How much charge puts OB¹²⁺'s 2pπ level at −18?

An electron in ℝ³ has H = −½Δ − λ(8/r_A + 5/r_B) in atomic units, with A and B fixed 0.5 apart. 2pπ is the lowest level with axial angular momentum 1. We enclose the coupling λ at which its energy is −18.

Bounds are rounded outwards (lower ones down, upper ones up), and the denominator ⟨P·WP⟩ is rounded down. Gaps come from the printed bounds.

Put ξ = (r_A+r_B)/0.5, η = (r_B−r_A)/0.5 and ψ = (x+iy)e^(−1.5ξ)P(ξ,η), with AB along z. Times 2r_Ar_B, the equation becomes LP = λWP, with W = 6.5ξ + 1.5η ≥ 5 and
LP = −(ξ²−1)(P_ξξ − 3P_ξ) − 4ξ(P_ξ − 1.5P) − (1−η²)(P_ηη − 2.25P) + 4ηP_η.
L is symmetric for the weight [(ξ²−1)(1−η²)]e^(−3ξ), under which ξ and η are independent, with ⟨ξ⟩ = 7/4, ⟨ξ²⟩ = 10/3, ⟨ξ³⟩ = 251/36, ⟨ξ⁴⟩ = 145/9, ⟨η²⟩ = 1/5, ⟨η⁴⟩ = 3/35, ⟨η⁶⟩ = 1/21 and ⟨η⁸⟩ = 1/33.

λ is the lowest eigenvalue of this problem, and Temple's bound needs a floor ρ under the second. The values of 1/λ are the eigenvalues of the attraction relative to −½Δ + 18. For one charge Z they are (1/6)Z times 1/2 (once), 1/3, 1/4, …, from hydrogen's levels at m = 1. By Weyl's inequality, the sum's second is at most A's second plus B's first. So 1/λ₂ ≤ (4/3)(1/3) + (5/6)(1/2), and ρ = 36/31 will do. Adding the two top ones already gives λ ≥ 12/13.

L acts as
L(1) = 2.25 + 6ξ − 2.25η²,
L(η) = 6.25η + 6ξη − 2.25η³,
L(ξ) = −3 − 1.75ξ + 9ξ² − 2.25ξη²,
L(η²) = −2 + 12.25η² + 6ξη² − 2.25η⁴,
so P = 8 + ξ + 4η + 3η² has LP = 9 + 46.25ξ + 25η + 9ξ² + 24ξη + 18.75η² + 15.75ξη² − 9η³ − 6.75η⁴ and WP = 52ξ + 12η + 6.5ξ² + 27.5ξη + 6η² + 19.5ξη² + 4.5η³.
Then ⟨P·LP⟩/⟨P·WP⟩ ≈ 1411.11/1326.84, the mean, is between 1.0635 and 1.0636, so λ ≤ 1.0636. The residual f = LP − 1.06WP is
9 − 8.87ξ + 12.28η + 2.11ξ² − 5.15ξη + 12.39η² − 4.92ξη² − 13.77η³ − 6.75η⁴.
Averaged over η, f² is about 131.96 − 231.49ξ + 149.51ξ² − 41.584ξ³ + 4.4521ξ⁴, and its exact coefficients give ⟨f²⟩ ≤ 7.01. The variance is at most ⟨f²/W⟩/⟨P·WP⟩, and W ≥ 5 puts that under 7.01/(5×1326.84) ≤ 0.00106. Temple's bound, mean − variance/(ρ − mean), is λ ≥ 1.0635 − 0.00106/(36/31 − 1.0636) ≥ 1.052.

Goerisch's device recovers what W ≥ 5 wastes: for any polynomial w, ⟨f²/W⟩ ≤ 2⟨fw⟩ − ⟨Ww²⟩ + ⟨(f−Ww)²⟩/5. From 1.41 at w = 0, the best w of degrees (0,1) in ξ and η gives 1.08 (λ ≥ 1.0551), (1,2) gives 0.962 (λ ≥ 1.0560), (1,4) gives 0.738 (λ ≥ 1.0578), (2,6) gives 0.608 (λ ≥ 1.0588) and (4,8) gives 0.581 (λ ≥ 1.0590).

At w = 0, dropping any term but the 8 from 8 + ξ + 4η + 3η² leaves [0.94, 1.08] without 4η, [1.014, 1.066] without ξ and [0.993, 1.067] without 3η².

Lehmann's method maximizes Temple's bound over all P of given degrees in ξ and η, still with ρ = 36/31. The small w has the same degrees as P, and the large w, which the gap refers to, one more in ξ and two more in η. Each row raises whichever degree turns out to help more.
degrees | λ ≥ (small w) | λ ≥ (large w) | λ ≤ | gap/λ | time
(0,0) | 0.865 | 0.975 | 1.082 | 10% | 2 ms
(0,1) | 0.962 | 1.015 | 1.069 | 5.1% | 3 ms
(0,2) | 1.025 | 1.044 | 1.066 | 2.1% | 5 ms
(1,2) | 1.0577 | 1.0603 | 1.0630 | 0.25% | 10 ms
(1,3) | 1.06108 | 1.06193 | 1.06286 | 0.088% | 20 ms
(2,3) | 1.06236 | 1.06258 | 1.06281 | 0.022% | 40 ms
(2,4) | 1.062652 | 1.062720 | 1.062799 | 0.0074% | 60 ms
(3,4) | 1.062771 | 1.062782 | 1.062796 | 0.0013% | 0.1 s
(4,4) | 1.0627862 | 1.0627908 | 1.0627954 | 0.00043% | 0.2 s

By scaling, charges 8 and 5 at the distance 0.5λ have the energy (−18)/λ². By the virial theorem, distance times energy falls as they part, so OB¹²⁺ at 0.5 has 2pπ above (−18)/1.06279 ≥ −16.94.